Necessary and sufficient conditions for the finite-range well (1 − r³)/r to bind

In the continuum in three dimensions, H = −∇² − g v(r) (ħ = 1, mass ½), with v(r) = (1 − r³)/r for r < 1 and v = 0 beyond. For angular momenta ℓ = 0, 1, 2, 3, 5, 6 and 15, bound the coupling at which the first bound state appears.

Bounds and their coefficients are rounded outwards (lower bounds down, sufficient couplings up). The table of lower bounds and the errors come from the printed numbers.

With t = ln r and λ = ℓ + ½, a sector binds exactly when some w(t), which stands for √r times the radial function, has ∫(w′² + λ²w²) dt < g∫q w² dt, where q = r²v. Hölder's inequality and the sharp Sobolev inequality on the line then require g^p I(p) ≥ C(2λ)^(2p−1), with I(p) = ∫q^p dt and C = p^p Γ(p)²/((p − 1)^(p−1) Γ(2p)) (Glaser–Martin–Grosse–Thirring). p = 1 is Bargmann's condition.

I(1) = ∫₀¹ [1 − r³] dr = 1 − 1/4 = 3/4 = 0.75, so g ≥ 8λ/3
I(5/4) ≈ 0.534044, so g ≥ 4.2589λ^(6/5)
I(3/2) ≈ 0.392699, so g ≥ 4.7622λ^(4/3)
I(2) = ∫₀¹ [r − 2r⁴ + r⁷] dr = 1/2 − 2/5 + 1/8 = 9/40 = 0.225, so g ≥ 4.8686λ^(3/2)
I(3) = ∫₀¹ [r² − 3r⁵ + 3r⁸ − r¹¹] dr = 1/3 − 1/2 + 1/3 − 1/12 = 1/12 ≈ 0.0833333, so g ≥ 4.4208λ^(5/3)
I(4) = ∫₀¹ [r³ − 4r⁶ + 6r⁹ − 4r¹² + r¹⁵] dr = 1/4 − 4/7 + 3/5 − 4/13 + 1/16 = 243/7280 ≈ 0.0333791, so g ≥ 4.0144λ^(7/4)
I(6) = ∫₀¹ [r⁵ − 6r⁸ + 15r¹¹ − 20r¹⁴ + 15r¹⁷ − 6r²⁰ + r²³] dr = 1/6 − 2/3 + 5/4 − 4/3 + 5/6 − 2/7 + 1/24 = 1/168 ≈ 0.00595238, so g ≥ 3.5046λ^(11/6)
p → ∞ is Hardy's bound. q peaks at r ≈ 0.630, where dq/dr = 1 − 4r³ vanishes, and q ≤ 0.47248 gives g ≥ 2.1164λ².

The resulting lower bounds on g are:
ℓ | p = 1 | 5/4 | 3/2 | 2 | 3 | 4 | 6 | ∞
0 | 1.33 | 1.85 | 1.889 | 1.72 | 1.39 | 1.19 | 0.983 | 0.529
1 | 4.00 | 6.92 | 8.17 | 8.94 | 8.68 | 8.16 | 7.37 | 4.76
2 | 6.66 | 12.7 | 16.1 | 19.2 | 20.35 | 19.9 | 18.8 | 13.2
3 | 9.33 | 19.1 | 25.3 | 31.8 | 35.6 | 35.95 | 34.8 | 25.9
5 | 14.6 | 32.9 | 46.2 | 62.7 | 75.7 | 79.2 | 79.7 | 64.0
6 | 17.3 | 40.2 | 57.7 | 80.6 | 100.0 | 106.2 | 108.3 | 89.4
15 | 41.3 | 114 | 184 | 297 | 425 | 486 | 533 | 508

As v never rises, the s wave also needs √g ∫√v dr ≥ π/2 (Calogero–Cohn), and ∫√v dr ≈ 1.82149 gives g ≥ 0.74.

Any trial w gives a sufficient coupling, the left side's integral over the right's. Calogero's has a kink at r = R, and the Sobolev optimizers are smooth.
ℓ = 0: √min(r/R, R/r) with R = 0.46 gives 1/0.43984, or 2.28. √sech(ln(r/0.39)) gives (3π/8)/0.592838, or 1.988.
ℓ = 1: min(r/R, R/r)^(3/2) with R = 0.53 gives 3/0.24182, or 12.41. sech(3 ln(r/0.47)/2) gives 4/0.424599, or 9.421.
ℓ = 2: min(r/R, R/r)^(5/2) with R = 0.56 gives 5/0.16537, or 30.3. sech²(5 ln(r/0.49)/4) gives 8/0.378000, or 21.17.
ℓ = 3: min(r/R, R/r)^(7/2) with R = 0.58 gives 7/0.12484, or 56.1. sech²(7 ln(r/0.53)/4) gives (56/5)/0.301287, or 37.18.
ℓ = 5: min(r/R, R/r)^(11/2) with R = 0.61 gives 11/0.083009, or 132.6. sech³(11 ln(r/0.56)/6) gives (704/35)/0.245987, or 81.77.
ℓ = 6: min(r/R, R/r)^(13/2) with R = 0.61 gives 13/0.070921, or 184. sech⁵(13 ln(r/0.55)/10) gives (6656/231)/0.261321, or 110.27.
ℓ = 15: min(r/R, R/r)^(31/2) with R = 0.63 gives 31/0.030352, or 1022. sech⁸(31 ln(r/0.6)/16) gives (1015808/12155)/0.149789, or 558.0.

A validated node count gives the true thresholds, and relative errors are measured from the middle of its interval. The table has them for the better upper bound and for the best finite p above. Its last columns share out the latter's loss, unless that is negligible, between the two inequalities, in the true state (uncertified).
ℓ | between | upper bound's error | p | its error | Hölder's share | Sobolev's
0 | 1.9721 and 1.9722 | 0.80% | 3/2 | 4.2% | 86% | 14%
1 | 9.3294 and 9.3295 | 0.98% | 2 | 4.2% | 81% | 19%
2 | 20.966 and 20.967 | 0.97% | 3 | 2.9% | 78% | 22%
3 | 36.814 and 36.815 | 0.99% | 4 | 2.3% | 72% | 28%
5 | 81.111 and 81.112 | 0.81% | 6 | 1.7% | 63% | 37%
6 | 109.570 and 109.571 | 0.64% | 6 | 1.2% | 68% | 32%
15 | 555.74 and 555.75 | 0.41% | 6 | 4.1% | 59% | 41%